Moment bounds for ions of spin 1 and 3/2 joined by a ligand at 100°

The cluster has seven orbitals and nine electrons, with model parameters in eV:
- ion A: orbitals d₁ and d₂ at ε = −5.4; U = 5, J = 0.8
- ligand L: orbitals x and y at ε = −6; U = 3, J = 0.6
- ion B: orbitals d₁, d₂ and d₃ at ε = −8.8; U = 5, J = 0.8
Each atom has Σ εᵢnᵢ + U Σ nᵢ↑nᵢ↓, plus Kanamori's (U − 5J/2)nᵢnⱼ − 2J Sᵢ·Sⱼ + J(c†ᵢ↑c†ᵢ↓cⱼ↓cⱼ↑ + h.c.) for each pair of its orbitals. The hopping −t Σσ (c†ᵢσ cⱼσ + h.c.) has t = 0.61 for A(d₁)–L(x); t = −0.61 for B(d₁)–L(x); t = 0.51 for A(d₁)–L(y) and B(d₁)–L(y).

E(S) is this finite model's lowest energy with total spin S, measured from −38.8 eV, the rounded minimum without hopping. Do high-degree operators on single atoms or bilinears between atoms give the better lower bound?

Bounds are rounded outwards (lower ones down, upper ones up). Gaps and percentages come from the printed numbers, and those marked ≤ are rounded up.

Writing n(s) for n electrons with spin s, the interacting atoms have these lowest energies at and near their fillings:
- A: 1(1/2) at −5.4; 2(0) at −6.6; 2(1) at −8.2; 3(1/2) at −5.2
- L: 2(0) at −9.6; 2(1) at −10.8; 3(1/2) at −12; 4(0) at −12
- B: 2(0) at −13.4; 2(1) at −15; 3(1/2) at −16.2; 3(3/2) at −18.6; 4(0) at −14; 4(1) at −15.6

Without hopping, a lowest state has 2(1) on A, 4(0) on L and 3(3/2) on B, at −8.2 − 12 − 18.6. With it, numerical eigenvectors give E(1/2) ≤ −0.39096, E(3/2) ≤ −0.39115 and E(5/2) ≤ −0.39146. For certified lower bounds we minimize ⟨H⟩ over symmetric moments that make ⟨X†Y⟩ positive semidefinite for X and Y in one list for the whole cluster, in a state annihilated by Σnᵢ − 9, by the total Sᶻ − S and S⁺, and by operators that lead to an impossible sector. The list always has 1, c, c† and the bilinears within each atom.

One route adds the bilinears between atoms, which gives the D, Q and G conditions. The other makes each interacting atom's density matrix positive, and adds the spin-½ parts of its cubic operators c†cc and quintic ones c†c†ccc, with adjoints, in which just one orbital, a hopping one, appears an odd number of times. For example, with A's orbitals numbered in order, the commutator of c₁↑ with that atom's energy is −5.4c₁↑ + 5n₁↓c₁↑ + 2.6n₂↑c₁↑ + 3.4n₂↓c₁↑ − 0.8S⁻₂c₁↓ + 0.8c†₁↓c₂↓c₂↑. Spin dressing adds Sᶻc↑ + S⁻c↓, with an ion's spin and another atom's hopping electron.

constraints | moments for each S | seconds | E(1/2) ≥ | E(3/2) ≥ | E(5/2) ≥ | gap/|E(3/2)|
atomic density matrices | 211, 211, 211 | 0.7 | −0.4805 | −0.4492 | −0.3948 | 15%
those + cubic | 451, 451, 451 | 1.9 | −0.4104 | −0.4049 | −0.39147 | 3.5%
those + cubic + quintic | 1335, 1335, 1335 | 21 | −0.4089 | −0.4043 | −0.39147 | 3.4%
DQG | 359, 359, 359 | 0.8 | −0.39132 | −0.39118 | −0.39147 | ≤0.01%
DQG + atomic density matrices | 409, 409, 409 | 1.8 | −0.39131 | −0.39118 | −0.39147 | ≤0.01%
both routes | 1453, 1453, 1453 | 24 | −0.39126 | −0.39117 | −0.39147 | ≤0.01%
both + spin dressing | 1807, 1807, 1807 | 56 | −0.39101 | −0.39117 | −0.39147 | ≤0.01%

For the quartet, which hopping takes down to −0.391 eV, DQG ends within 0.03 meV, while the atomic route leaves 13.15 meV. The trial states put the quartet 0.31 meV above the sextet, and the table proves at least 0.29 meV. These are some uncertified optimal moments for S = 3/2, each rounded on its own, where a hop is Σσ (c†c + h.c.).

mean of | first row | with cubic | DQG | last row | trial state, symmetrized
electrons in A(d₁) | 1.000 | 1.030 | 1.056 | 1.056 | 1.056
electrons in A(d₂) | 1.117 | 1.042 | 1.000 | 1.000 | 1.000
electrons in L(x) | 1.888 | 1.926 | 1.934 | 1.934 | 1.934
electrons in L(y) | 1.964 | 1.950 | 1.954 | 1.954 | 1.954
electrons in B(d₁) | 1.000 | 1.049 | 1.056 | 1.056 | 1.056
electrons in B(d₂) | 1.016 | 1.001 | 1.000 | 1.000 | 1.000
spin squared on A | 1.854 | 1.909 | 1.930 | 1.930 | 1.930
spin squared on B | 3.695 | 3.659 | 3.652 | 3.652 | 3.652
hop A(d₁)–L(x) | 0.557 | 0.388 | 0.354 | 0.354 | 0.354
hop A(d₁)–L(y) | 0.213 | 0.313 | 0.293 | 0.293 | 0.293
hop L(x)–B(d₁) | −0.553 | −0.373 | −0.354 | −0.354 | −0.354
hop L(y)–B(d₁) | 0.210 | 0.301 | 0.293 | 0.293 | 0.293
spin product of A and B | −0.929 | −0.940 | −0.954 | −0.954 | −0.954

Scaling every hopping changes the comparison as follows, leaving out S = 5/2 (within 1 meV throughout).

S | factor | E(S) ≤ | with cubic | gap | DQG | gap
1/2 | 0.25 | −0.026202 | −0.026290 | 0.34% | −0.026205 | ≤0.02%
1/2 | 0.5 | −0.10321 | −0.1046 | 1.3% | −0.10324 | ≤0.03%
1/2 | 2 | −1.3406 | −1.508 | 12% | −1.3433 | 0.20%
1/2 | 4 | −4.1298 | −4.875 | 18% | −4.276 | 3.5%
3/2 | 0.25 | −0.026203 | −0.026277 | 0.28% | −0.026204 | ≤0.01%
3/2 | 0.5 | −0.10322 | −0.1044 | 1.1% | −0.10323 | ≤0.01%
3/2 | 2 | −1.34141 | −1.457 | 8.6% | −1.34166 | 0.019%
3/2 | 4 | −4.3885 | −4.662 | 6.2% | −4.3910 | 0.057%